Three charges in a plane, odd under reflection: from a local energy fitted at a few configurations to a proof

Particles 1, 2 and 3 move in the xy plane with masses 1, 10 and 0.5 and charges −1, −1 and 4, and their centre of mass is at rest. The distances of 1 and 2 from 3 are a and b, and from each other u. Throughout, ∇² stands for Σ∇ᵢ²/mᵢ and ∇f·∇g for Σ∇ᵢf·∇ᵢg/mᵢ, summed over the moving particles. E is the lowest level with orbital angular momentum 0 whose spatial wave function is odd under y → −y. In units with ħ = 1, in which the Coulomb energy of unit charges at unit distance is 1,
  H = −∇²/2 + V, with V = −4/a − 4/b + 1/u.
A large variational calculation gives E ≈ −2.79848 (computed), and the continuum for this symmetry starts at −320/189 (the symmetry rules out s orbitals). The task is to prove a lower bound without a basis set.

The configurations are |a − b| ≤ u ≤ a + b. The cosines of the triangle's angles at 1, 2 and 3 are c₁ = (a² + u² − b²)/(2au), c₂ = (b² + u² − a²)/(2bu) and c = (a² + b² − u²)/(2ab). The Cartesian coordinates x₁, y₁, x₂, y₂ are measured from 3. The lowest state is unique and has no nodes beyond those that its symmetry forces, so it is χ times a function of a, b and u, where χ = x₁y₂ − y₁x₂. As ∇²χ = 0, ∇²(χf) = χΔf, where Δf = ∇²f + 2∇χ·∇f/χ. Then
  |∇a|² = 3, |∇b|² = 21/10, |∇u|² = 11/10, ∇a·∇b = 2c, ∇a·∇u = c₁, ∇b·∇u = c₂/10, Δa = 9/a, Δb = 63/(10b), Δu = 33/(10u).

The local energy of φ = χ exp(−S) is
  W = Hφ/φ = V + ΔS/2 − |∇S|²/2.
For any state ψ of this form, integration by parts gives ⟨ψ|H − W|ψ⟩ = ∫|∇ψ − ψ∇φ/φ|²/2 ≥ 0, so E ≥ inf W (Barta's inequality). Here S must be finite inside the region. It may have cusps, but no kink across a surface, which would add a delta function to W. It is easy to choose the coefficients that maximize the lowest W on a sample of configurations, but that proves nothing, since the optimum tends to push W down wherever it is not sampled. So minimize W numerically to find a counterexample, a simple configuration where W is lower, add it to the sample, and optimize again. The coefficients are rounded one at a time, optimizing the rest again. Rounding can lower W a little. The final bound is a round number just below inf W, and its gap to E comes from the printed numbers. Where W can diverge, the constraint is that its leading coefficient is not negative. Limits are for ε → 0⁺.

Take S = αa + βb + γu + δa²/(b + u) + ηb²/(5 + b), for which
  ∂S/∂a = α + 2δa/(b + u),
  ∂S/∂b = β + 2ηb/(5 + b) − ηb²/(5 + b)² − δa²/(b + u)²,
  ∂S/∂u = γ − δa²/(b + u)²,
  ΔS = 9α/a + 63β/(10b) + 33γ/(10u) + 84η/(5(5 + b)) − 147ηb/(10(5 + b)²) + 21ηb²/(5(5 + b)³) + 24δ/(b + u) − 63δa²/(10b(b + u)²) − 33δa²/(10u(b + u)²) − 8δac/(b + u)² − 4δac₁/(b + u)² + 32δa²/(5(b + u)³) + 2δa²c₂/(5(b + u)³).
The last two terms of S were picked by scanning about 35 simple ones, with constants sized from the variational wave function. That scan already optimized S over all configurations, and proved E ≥ −3.32 with
  S = 0.981a + 1.3b + 0.6u − 0.37a²/(b + u) − 0.6b²/(5 + b).
Here the coefficients are found again from a sample, and the known optimum's gap to E sets how finely to round, and when to stop.

Begin with a sample of typical configurations, drawn at random from the variational wave function and moved to the nearest points of a coarse grid:
  a = 1.5, b = 1.5, u = 1 (39° apart as seen from 3): W ≈ −4.333 + 3α + 2.1β + 1.65γ + 3.014δ + 1.049η − (1.225α + 0.6351β + 0.1361γ + 1.192δ + 0.2593η)² − (0.8042β − 0.08674γ − 0.2583δ + 0.3283η)² − (0.7238γ − 0.2606δ)²
  a = 0.7, b = 1.2, u = 1.5 (101° apart as seen from 3): W ≈ −8.381 + 6.429α + 2.625β + 1.1γ + 4.232δ + 1.138η − (1.225α − 0.1555β + 0.2527γ + 0.6285δ − 0.05438η)² − (1.013β + 0.08269γ − 0.07364δ + 0.3541η)² − (0.6923γ − 0.04653δ)²
  a = 0.7, b = 0.4, u = 0.7 (73° apart as seen from 3): W ≈ −14.3 + 6.43α + 7.88β + 2.36γ + 6.34δ + 1.46η − (1.22α + 0.233β + 0.342γ + 1.33δ + 0.0333η)² − (0.998β − 0.0655γ − 0.378δ + 0.142η)² − (0.655γ − 0.265δ)²
  a = 2, b = 1, u = 1 (in line on the same side of 3): W ≈ −5 + 2.25α + 3.15β + 1.65γ − 0.3δ + 1.206η − (1.225α + 0.8165β + 0.4082γ + 1.225δ + 0.2495η)² − (0.6191β − 0.6191γ + 0.1892η)²
  a = 2, b = 1.5, u = 1.5 (48° apart as seen from 3): W ≈ −4 + 2.25α + 2.1β + 1.1γ + 2.166δ + 1.049η − (1.225α + 0.5443β + 0.2722γ + 1.27δ + 0.2222η)² − (0.8682β − 0.1642γ − 0.3129δ + 0.3545η)² − (0.67γ − 0.2978δ)²
  a = 1.5, b = 1, u = 1.5 (71° apart as seen from 3): W ≈ −6 + 3α + 3.15β + 1.1γ + 3.047δ + 1.206η − (1.225α + 0.2722β + 0.3175γ + 1.257δ + 0.08316η)² − (0.9879β − 0.07061γ − 0.3302δ + 0.3019η)² − (0.6665γ − 0.2399δ)²

Round 1. The best coefficients for the sample are about η = 1.3, δ = 0.13, γ = 0.83, β = 0.81 and α = 0.48, and the lowest W in it is then −2.83.
A counterexample is a = ε, b = 8 + ε, u = 8 (particle 1 at 3, in line on the same side of 3), where
  εW → 9α/2 − 4.
With these coefficients that is −1.8, so W → −∞. Add it to the sample.

Round 2. The best coefficients for the sample are about η = 0.062, δ = −0.21, γ = 0.69, β = 1.05 and α = 0.89, and the lowest W in it is then −3.03.
A counterexample is a = ε, b = ε, u = 2ε (both at 3, in line on opposite sides of 3), where
  εW → 4.5α + 3.15β + 0.825γ + 4219δ/1080 − 7.5.
With these coefficients that is −0.44, so W → −∞. Add it to the sample.

Round 3. The best coefficients for the sample are about η = −0.34, δ = −0.12, γ = 0.57, β = 1.1 and α = 0.9, and the lowest W in it is then −3.09.
A counterexample is a = 2 + ε, b = ε, u = 2 (particle 2 at 3, in line on the same side of 3), where
  εW → 3.15β − 3.15δ − 4.
With these coefficients that is −0.16, so W → −∞. Add it to the sample.

Round 4. The best coefficients for the sample are about η = −0.35, δ = −0.14, γ = 0.56, β = 1.14 and α = 0.89, and the lowest W in it is then −3.08.
A counterexample is a = ε, b = 0.07ε, u = 1.07ε (both at 3, in line on opposite sides of 3), where
  εW tends to about 4.5α + 45β + 1.542γ − 21.45δ − 60.21.
With these coefficients that is −1.0, so W → −∞. Add it to the sample.

Round 5. The best coefficients for the sample are about η = −0.36, δ = −0.16, γ = 0.56, β = 1.16 and α = 0.891, and the lowest W in it is then −3.08.
A counterexample is a = ε, b = 0.2ε, u = 1.2ε (both at 3, in line on opposite sides of 3), where
  εW → 9α/2 + 63β/4 + 11γ/8 + 5745δ/2744 − 139/6.
With these coefficients that is −0.45, so W → −∞. Add it to the sample.

Round 6. The best coefficients for the sample are about η = −0.37, δ = −0.18, γ = 0.56, β = 1.2 and α = 0.89, and the lowest W in it is then −3.10.
A counterexample is a = ε, b = 0.4ε, u = 1.4ε (both at 3, in line on opposite sides of 3), where
  εW tends to about 4.5α + 7.875β + 1.1786γ + 5.0726δ − 13.286.
With these coefficients that is −0.084, so W → −∞. Add it to the sample.

Round 7. The best coefficients for the sample are about η = −0.44, δ = −0.17, γ = 0.54, β = 1.21 and α = 0.89, and the lowest W in it is then −3.10.
A counterexample is a = 761.5, b = 1.5, u = 760 (in line on the same side of 3), where
  W ≈ −2.671 + 0.005909α + 2.1β + 0.002171γ − 2.09δ + 1.049η − (1.225α + 0.8165β + 0.4082γ + 1.225δ + 0.3334η)² − (0.6191β − 0.6191γ + 0.2528η)².
With these coefficients that is −4.10. Add it to the sample.

Round 8. The best coefficients for the sample are about η = −0.43, δ = −0.33, γ = 0.45, β = 1.4 and α = 0.891, and the lowest W in it is then −3.22.
A counterexample is a = 0.7ε, b = ε, u = 1.7ε (both at 3, in line on opposite sides of 3), where
  εW tends to about 6.4286α + 3.15β + 0.97059γ + 4.4442δ − 9.1261.
With these coefficients that is −0.018, so W → −∞. Add it to the sample.

Round 9. The best coefficients for the sample are about η = −0.42, δ = −0.34, γ = 0.45, β = 1.4 and α = 0.901, and the lowest W in it is then −3.22.
A counterexample is a = 0.2, b = 1.2, u = 1 (in line on the same side of 3), where
  W ≈ −22.33 + 22.5α + 2.625β + 1.65γ + 5.349δ + 1.138η − (1.225α + 0.8165β − 0.4082γ + 0.2193δ + 0.2855η)² − (0.6191β + 0.6191γ − 0.01023δ + 0.2165η)².
With these coefficients that is −4.55. Add it to the sample.

Round 10. The best coefficients for the sample are about η = −0.36, δ = −0.38, γ = 0.43, β = 1.32 and α = 0.994, and the lowest W in it is then −3.24.
A counterexample is a = ε, b = 0.7ε, u = 1.7ε (both at 3, in line on opposite sides of 3), where
  εW tends to about 4.5α + 4.5β + 0.9706γ + 4.643δ − 9.126.
With these coefficients that is −0.060, so W → −∞. Add it to the sample.

Round 11. The best coefficients for the sample are about η = −0.38, δ = −0.38, γ = 0.44, β = 1.34 and α = 0.99, and the lowest W in it is then −3.25.
A counterexample is a = 500, b = 1/ε + 500, u = 1/ε (particle 2 far away, in line on the same side of 3), where
  W tends to about −0.008 + 0.009α − (1.225α + 0.8165β − 0.4082γ + 0.8165η)² − (0.6191β + 0.6191γ + 0.6191η)².
With these coefficients that is −4.05. Add it to the sample.

Round 12. The best coefficients for the sample are about η = −0.56, δ = −0.35, γ = 0.42, β = 1.33 and α = 0.97, and the lowest W in it is then −3.26.
A counterexample is a = 0.5, b = 1.5, u = 1 (in line on the same side of 3), where
  W ≈ −9.667 + 9α + 2.1β + 1.65γ + 4.544δ + 1.049η − (1.225α + 0.8165β − 0.4082γ + 0.4736δ + 0.3334η)² − (0.6191β + 0.6191γ − 0.04953δ + 0.2528η)².
With these coefficients that is −3.61. Add it to the sample.

Round 13. The best coefficients for the sample are about η = −0.54, δ = −0.38, γ = 0.55, β = 1.3 and α = 1.002, and the lowest W in it is then −3.30.
A counterexample is a = ε, b = 0.64ε, u = 1.64ε (both at 3, in line on opposite sides of 3), where
  εW tends to about 4.5α + 4.92188β + 1.0061γ + 4.79441δ − 9.64024.
With these coefficients that is −0.0013, so W → −∞. Add it to the sample.

Round 14. The best coefficients for the sample are about η = −0.54, δ = −0.38, γ = 0.55, β = 1.3 and α = 1.0023, and the lowest W in it is then −3.30.
No configuration is much lower now. With S = 1.0023a + 1.3b + 0.55u − 0.38a²/(b + u) − 0.54b²/(5 + b), the inequality W ≥ −3.4, with its denominators cleared, was verified rigorously for all configurations by Bernstein subdivision. That proves E ≥ −3.4, which leaves a gap of 0.60 to the computed E. This bound is worse than the −3.32 that the scan had already proved. Without rounding, the lowest W in the sample could reach −3.29 (computed). So no coefficients can give more than about that, and the rest of the gap needs more terms.